Second-order bounds on the dipole moment μ_z of malononitrile

Malononitrile, C₃H₂N₂, has the SMILES N#CCC#N, whose order numbers its heavy atoms. The conformer taken has these (x, y, z) in Å and their images under x → −x and y → −y: N1 (0, −2.20, 0.98), C2 (0, −1.22, 0.36), C3 (0, 0, −0.46), H on C3 (0.88, 0, −1.11). Ĥ is the Coulomb Hamiltonian of 24 electrons (10 more are frozen) in 14 orbitals: 4a₁² 3b₂² 5a₁² 4b₂² 6a₁² 1b₁² 7a₁² 5b₂² 1a₂² 8a₁² 6b₂² 2b₁² of Hartree–Fock (RHF) in cc-pVDZ, and the lowest 2 of the 10 virtual combinations closest to the STO-3G space. Its rounded integrals define a finite-basis problem, not the continuum one. Energies are in Eh, with totals counted from E(RHF) = −223.659 Eh. The Fock levels are 4a₁ −1.258, 3b₂ −1.244, 5a₁ −1.110 (41% on C3), 4b₂ −0.789 (40% on C3), 6a₁ −0.731 (46% on C3), 1b₁ −0.693 (50% on C3), 7a₁ −0.590, 5b₂ −0.584, 1a₂ −0.504, 8a₁ −0.501, 6b₂ −0.488, 2b₁ −0.479, 9a₁ 0.246 and 3b₁ 0.263. Percentages are uncertified weights of orbitals on atoms and, below, of vectors in excitations i → a of the RHF determinant (only the largest are listed).

ψ is the lowest of 861 ¹A₁ states (in C₂v), and A is the dipole moment μ_z, Σqz over all charges q, about the centre of nuclear charge (in D). Operators are projected on these states. Enclose ⟨A⟩ in ψ with a width quadratic in the error of the trial states φ: the normalized Møller–Plesset wavefunctions through a given order. A sharp floor under the second level may be used. Bounds are rounded outwards. Widths are taken from the printed bounds; other table entries, intermediate steps and diagnostics use unrounded values.

As exceptions, shares of the width and ratios quoted in the text come from the printed numbers. The bound s on the sine of φ's angle to ψ is rounded up.

The one-electron matrix of A has the rounded eigenvalues −4.76, −4.26, −2.57, −2.49, −2.41, −1.47, −1.07, −0.3, 0.37, 0.63, 2.29, 2.62, 5.86, 6.69, and the frozen electrons add −2.87. Filling the unrounded ones from either end with 12 pairs gives A₋ = −29.8 ≤ A ≤ A₊ = 13.5. The second ¹A₁ level (49% 8a₁ → 9a₁), rounded down, is β = 0.433. A verified Cholesky factorization of Ĥ − β plus a rank-one term proves that only ψ lies below it (this step needs the whole matrix, and is not timed below). Let E and a be the means in φ, r = (Ĥ − E)φ, σ = ‖r‖ and f = (A − a)φ. By Temple and Eckart, the sine of φ's angle to ψ is at most s = σ/√(σ² + (β − E)²).

For x ⊥ φ, subtracting [Ĥ, |x⟩⟨φ| − |φ⟩⟨x|] from A leaves ⟨A⟩ unchanged since ψ is an eigenstate (the hypervirial theorem). In φ, the mean becomes a′ = a − 2⟨r, x⟩ and the spread ρ = ‖f − Kx‖, where K is Ĥ − E projected off φ. Splitting ψ along and across φ then puts ⟨A⟩ between a′ ∓ 2sρ + s²(A∓ − a′ ∓ 2σ‖x‖), and solving Kx ≈ f removes the term linear in s.

Order 2 has E = −0.0343 and σ = 0.01093, so s = 0.01093/√(0.01093² + 0.4673²) ≈ 0.0234. It has a = −3.8565, ‖f‖ = 4.220 and ⟨r, f⟩ = −0.00139. On f, K has mean 0.65182 and root mean square 0.66107, so the best multiple is x = (0.65182/0.66107²) f = 1.49 f, with ρ = 4.220×√(1 − (0.65182/0.66107)²) ≈ 0.70. With x minimizing ρ among m vectors f, Kf, …:
m | ms | ρ | ‖x‖ | a′ | 2sρ | lower | upper
0 | – | 4.22 | 0 | −3.8565 | 0.197 | −4.07 | −3.64
1 | 2 | 0.704 | 6.29 | −3.8523 | 0.0329 | −3.900 | −3.809
2 | 7 | 0.246 | 6.54 | −3.8514 | 0.0115 | −3.878 | −3.830
4 | 13 | 0.0601 | 6.59 | −3.8509 | 0.00281 | −3.868 | −3.838
8 | 19 | 0.00678 | 6.59 | −3.8508 | 0.000317 | −3.866 | −3.840
16 | 26 | 4.58×10⁻⁵ | 6.59 | −3.8508 | 2.14×10⁻⁶ | −3.866 | −3.841

At m = 8 the bounds are −3.8508 − 0.000317 − 0.000547×(25.95 + 0.14) and −3.8508 + 0.000317 + 0.000547×(17.35 + 0.14). The two terms in ρ are then 2.4% of the width, against 92% at m = 0. The last x is 39% 2b₁ → 3b₁, 25% 8a₁ → 9a₁ and 14% 7a₁ → 9a₁, and its largest contributions to a′ − a are −0.0033 (8a₁ → 9a₁), 0.0030 (8a₁² 2b₁ → 9a₁² 3b₁) and 0.0024 (8a₁ 2b₁² → 9a₁ 3b₁²).

Diagonalization gives −3.85077, from which these errors are counted. Each row uses the first m within 15% of its best width, and the last column divides its width by 0.132, the distance from RHF's −3.983 to the uncertified true −3.851 (A₋ or A₊ marks a bound no better than that):
φ | dimension | σ | s | error of a | of the last a′ | width at m = 0 | m used | lower | upper | relative width
RHF | 1 | 0.227 | 0.465 | −0.13 | −0.019 | 19 | 2 | −11 | 2 | 98
order 1 | 94 | 0.0444 | 0.0949 | −0.090 | −4.7×10⁻⁵ | 2.1 | 4 | −4.11 | −3.67 | 3.3
order 2 | 861 | 0.0109 | 0.0234 | −0.0057 | −3.4×10⁻⁵ | 0.43 | 8 | −3.866 | −3.840 | 0.20
order 3 | 861 | 0.00335 | 0.00717 | −0.0020 | −3.5×10⁻⁶ | 0.13 | 8 | −3.8522 | −3.8497 | 0.019
order 4 | 861 | 0.00116 | 0.00249 | −0.00059 | −5.0×10⁻⁷ | 0.043 | 16 | −3.85094 | −3.85066 | 0.0021

From order 1 to order 4, s falls 38-fold, the plain width 49-fold and the corrected one 1600-fold. The RHF value, −3.983105, is first excluded by order 2, and order 4 proves that correlation in this space raises ⟨A⟩ by 0.13216 to 0.13245 D. ⟨A⟩ is negative, as order 1 is the first to prove. Of the uncertified shift, 0.132, changes of occupation (chiefly 8a₁ −0.012, 6b₂ −0.010, 2b₁ −0.010, 9a₁ +0.025 and 3b₁ +0.022) supply 0.031. The other 0.101 is off-diagonal, A_pq times the density matrix, with its largest terms from 2b₁–3b₁ (2×2.05×0.0138 ≈ 0.057), 8a₁–9a₁ (2×1.78×0.00826 ≈ 0.029) and 1b₁–2b₁ (2×2.33×0.00267 ≈ 0.012).